Ground-state bootstrap of a soft mode with three components

On the whole of ℝ³, with ħ = 1, H = ½(p_x² + p_y² + p_z²) + V and
  V = −(x² + y² + z²) − (x² + y² + z²)² − 0.5(x²y² + x²z² + y²z²) + 0.5(x² + y² + z²)³.
Bound the ground energy E₀ on both sides.

Bounds, including derived ones, are rounded outwards (lower ones down, upper ones up). Widths and growth factors come from the printed numbers, and keep two significant digits.

Expanded, V = 0.5x⁶ + 1.5x⁴y² + 1.5x⁴z² + 1.5x²y⁴ + 3x²y²z² + 1.5x²z⁴ + 0.5y⁶ + 1.5y⁴z² + 1.5y²z⁴ + 0.5z⁶ − x⁴ − 2.5x²y² − 2.5x²z² − y⁴ − 2.5y²z² − z⁴ − x² − y² − z². The ground state is invariant under z → −z, y → −y, x → −x, (y, z) → (z, y) and (x, y) → (y, x). The partial derivatives of V are
  V_x = 3x⁵ + 6x³y² + 6x³z² + 3xy⁴ + 6xy²z² + 3xz⁴ − 4x³ − 5xy² − 5xz² − 2x
  V_y = 3x⁴y + 6x²y³ + 6x²yz² + 3y⁵ + 6y³z² + 3yz⁴ − 5x²y − 4y³ − 5yz² − 2y
  V_z = 3x⁴z + 6x²y²z + 6x²z³ + 3y⁴z + 6y²z³ + 3z⁵ − 5x²z − 5y²z − 4z³ − 2z
Stationarity, ⟨[H, O]⟩ = 0, gives
  O = xp_x: ⟨p_x²⟩ = 3⟨x⁶⟩ + 6⟨x⁴y²⟩ + 6⟨x⁴z²⟩ + 3⟨x²y⁴⟩ + 6⟨x²y²z²⟩ + 3⟨x²z⁴⟩ − 4⟨x⁴⟩ − 5⟨x²y²⟩ − 5⟨x²z²⟩ − 2⟨x²⟩
So E₀ = ⟨ε⟩, with ε = 2x⁶ + 6x⁴y² + 6x⁴z² + 6x²y⁴ + 12x²y²z² + 6x²z⁴ + 2y⁶ + 6y⁴z² + 6y²z⁴ + 2z⁶ − 3x⁴ − 7.5x²y² − 7.5x²z² − 3y⁴ − 7.5y²z² − 3z⁴ − 2x² − 2y² − 2z².

Every state has ⟨O†O⟩ ≥ 0, and the ground state also has ⟨O†[H, O]⟩ ≥ 0, as O cannot lower its energy. For O = ∂_x + W, with a polynomial W, these are ⟨P⟩ ≥ 0 and ⟨N⟩ ≥ 0, where
  P = xV_x + W² − W_x, N = ½V_xx − 2WV_x + 0.5|∇W|², and likewise in the other variables.

From below:
  O = ∂_x − 0.35x + 0.85x³ + 0.66xy² + 0.66xz²: P₁ = 3.7225x⁶ + 7.122x⁴y² + 7.122x⁴z² + 3.4356x²y⁴ + 6.8712x²y²z² + 3.4356x²z⁴ − 4.595x⁴ − 5.462x²y² − 5.462x²z² − 4.4275x² − 0.66y² − 0.66z² + 0.35
  O = ∂_y − 0.35y + 0.66x²y + 0.85y³ + 0.66yz²: P₂ = 3.4356x⁴y² + 7.122x²y⁴ + 6.8712x²y²z² + 3.7225y⁶ + 7.122y⁴z² + 3.4356y²z⁴ − 5.462x²y² − 4.595y⁴ − 5.462y²z² − 0.66x² − 4.4275y² − 0.66z² + 0.35
  O = ∂_z − 0.35z + 0.66x²z + 0.66y²z + 0.85z³: P₃ = 3.4356x⁴z² + 6.8712x²y²z² + 7.122x²z⁴ + 3.4356y⁴z² + 7.122y²z⁴ + 3.7225z⁶ − 5.462x²z² − 5.462y²z² − 4.595z⁴ − 0.66x² − 0.66y² − 4.4275z² + 0.35
  ε − 0.5P₁ − 0.5P₂ − 0.5P₃ = 0.13875x⁶ + 0.7212x⁴y² + 0.7212x⁴z² + 0.7212x²y⁴ + 1.6932x²y²z² + 0.7212x²z⁴ + 0.13875y⁶ + 0.7212y⁴z² + 0.7212y²z⁴ + 0.13875z⁶ − 0.7025x⁴ − 2.038x²y² − 2.038x²z² − 0.7025y⁴ − 2.038y²z² − 0.7025z⁴ + 0.87375x² + 0.87375y² + 0.87375z² − 0.525
This equals −0.57 + Σ vᵀGv, where the positive pivots of G's Gaussian elimination show that it is a sum of squares:
  v = (z², y², x², 1), G = [0.0067, 0.0064, 0.0064, −0.016375; 0.0064, 0.0067, 0.0064, −0.016375; 0.0064, 0.0064, 0.0067, −0.016375; −0.016375, −0.016375, −0.016375, 0.045], pivots ≈ 0.0067, 5.9×10⁻⁴, 4.5×10⁻⁴, 0.0037
  v = (xz², xy², x³, x), G = [0.3202, 0.2822, 0.2005, −0.5127; 0.2822, 0.3202, 0.2005, −0.5127; 0.2005, 0.2005, 0.13875, −0.3546; −0.5127, −0.5127, −0.3546, 0.9065], pivots ≈ 0.32, 0.071, 0.0053, 2.5×10⁻⁴
  v = (yz², y³, x²y, y), G = [0.3202, 0.2005, 0.2822, −0.5127; 0.2005, 0.13875, 0.2005, −0.3546; 0.2822, 0.2005, 0.3202, −0.5127; −0.5127, −0.3546, −0.5127, 0.9065], pivots ≈ 0.32, 0.013, 0.029, 2.5×10⁻⁴
  v = (z³, y²z, x²z, z), G = [0.13875, 0.2005, 0.2005, −0.3546; 0.2005, 0.3202, 0.2822, −0.5127; 0.2005, 0.2822, 0.3202, −0.5127; −0.3546, −0.5127, −0.5127, 0.9065], pivots ≈ 0.14, 0.030, 0.029, 2.5×10⁻⁴
Hence E₀ ≥ −0.57.

From above:
  O = ∂_x + 2.7x: N₄ = −16.2x⁶ − 32.4x⁴y² − 32.4x⁴z² − 16.2x²y⁴ − 32.4x²y²z² − 16.2x²z⁴ + 29.1x⁴ + 36x²y² + 36x²z² + 1.5y⁴ + 3y²z² + 1.5z⁴ + 4.8x² − 2.5y² − 2.5z² + 2.645
  O = ∂_y + 2.7y: N₅ = −16.2x⁴y² − 32.4x²y⁴ − 32.4x²y²z² − 16.2y⁶ − 32.4y⁴z² − 16.2y²z⁴ + 1.5x⁴ + 36x²y² + 3x²z² + 29.1y⁴ + 36y²z² + 1.5z⁴ − 2.5x² + 4.8y² − 2.5z² + 2.645
  O = ∂_z + 2.7z: N₆ = −16.2x⁴z² − 32.4x²y²z² − 32.4x²z⁴ − 16.2y⁴z² − 32.4y²z⁴ − 16.2z⁶ + 1.5x⁴ + 3x²y² + 36x²z² + 1.5y⁴ + 36y²z² + 29.1z⁴ − 2.5x² − 2.5y² + 4.8z² + 2.645
  −ε − 0.15N₄ − 0.15N₅ − 0.15N₆ = 0.43x⁶ + 1.29x⁴y² + 1.29x⁴z² + 1.29x²y⁴ + 2.58x²y²z² + 1.29x²z⁴ + 0.43y⁶ + 1.29y⁴z² + 1.29y²z⁴ + 0.43z⁶ − 1.815x⁴ − 3.75x²y² − 3.75x²z² − 1.815y⁴ − 3.75y²z² − 1.815z⁴ + 2.03x² + 2.03y² + 2.03z² − 1.19025
This equals −1.19025 + Σ vᵀGv:
  v = (xz², xy², x³, x), G = [0.49, 0.43, 0.4, −0.935; 0.43, 0.49, 0.4, −0.935; 0.4, 0.4, 0.43, −0.9075; −0.935, −0.935, −0.9075, 2.03], pivots ≈ 0.49, 0.11, 0.082, 0.021
  v = (yz², y³, x²y, y), G = [0.49, 0.4, 0.43, −0.935; 0.4, 0.43, 0.4, −0.9075; 0.43, 0.4, 0.49, −0.94; −0.935, −0.9075, −0.94, 2.03], pivots ≈ 0.49, 0.10, 0.089, 0.015
  v = (z³, y²z, x²z, z), G = [0.43, 0.4, 0.4, −0.9075; 0.4, 0.49, 0.43, −0.94; 0.4, 0.43, 0.49, −0.94; −0.9075, −0.94, −0.94, 2.03], pivots ≈ 0.43, 0.12, 0.089, 0.010
Hence E₀ ≤ 1.19025.

Give weight 1 to x, y and z and weight 3 to each momentum. Both conditions, for all O up to a total weight, and stationarity, for products of two such O, form a semidefinite program in the moments. Its least and greatest ⟨H⟩ bound E₀, and its duals are checked exactly. The width between the bounds is relative to the zero-point energy, E₀ − min V ≈ 2.37.

constraints | free moments | lower | upper | width | seconds
⟨V⟩ with position moments only | 6 | −2.6823 | none | — | 0.04
weight 3, without ⟨O†[H, O]⟩ ≥ 0 | 6 | −0.54 | none | — | 0.05
weight 3 (23 operators) | 8 | −0.54 | 1.09 | 0.69 | 0.07
weight 4 (47 operators) | 16 | −0.47 | 0.10 | 0.24 | 0.2
weight 5 (86 operators) | 26 | −0.332 | −0.21 | 0.051 | 0.4
weight 6 (150 operators) | 40 | −0.3164 | −0.3122 | 0.0018 | 0.7
weight 7 (249 operators) | 61 | −0.3147696 | −0.3147613 | 3.5×10⁻⁶ | 2
weight 8 (393 operators) | 88 | −0.31476552 | −0.31476542 | 4.2×10⁻⁸ | 11

Trial states give E₀ ≤ −0.12 (Hartree product) and E₀ ≤ −0.314679 (24 oscillator states a variable). The bootstrap's upper bound passes the first at weight 5.

With constraints left out at weight 6, each bound's distance from the opposite end of the best interval, [−0.31476552, −0.31476542], grows by the factor in brackets:

restriction | lower | upper
momenta appear in no product | −0.354 (×24) | 1.07 (×540)
no product of two momenta | −0.3166 (×1.1) | −0.300 (×5.8)
no O above weight 3 mixes three variables | −0.3175 (×1.7) | −0.298 (×6.5)
⟨O†O⟩ only without momenta | −1.22 (×550) | 0.07 (×150)
⟨O†O⟩ only to weight 5 | −0.3166 (×1.1) | −0.271 (×17)

The same constraints bound other means. The further columns are uncertified.

mean of | certified at weight 6 | a loose optimum at weight 3, without ⟨O†[H, O]⟩ ≥ 0 | Hartree product state
x² | [0.4563, 0.4584] | 0.4201 | 0.41
x²y² | [0.1693, 0.1709] | 0.21 | 0.17
x⁴ | [0.4859, 0.4887] | 0.4458 | 0.39
p_x² | [0.7536, 0.7593] | 0.63 | 0.75

The loose optimum has ⟨x⁴⟩/⟨x²⟩² = 2.53, while the true ratio is in [2.312, 2.348]. The covariance of x² and y² is in [−0.0409, −0.0373], so they are anticorrelated. O = x − 0.12x³ − 0.1xy² − 0.1xz² has zero mean, ⟨O[H, O]⟩ ≤ 0.3015 and ⟨O²⟩ ≥ 0.2939, so E₁ − E₀ ≤ 1.026 (diagonalization gives 1.017).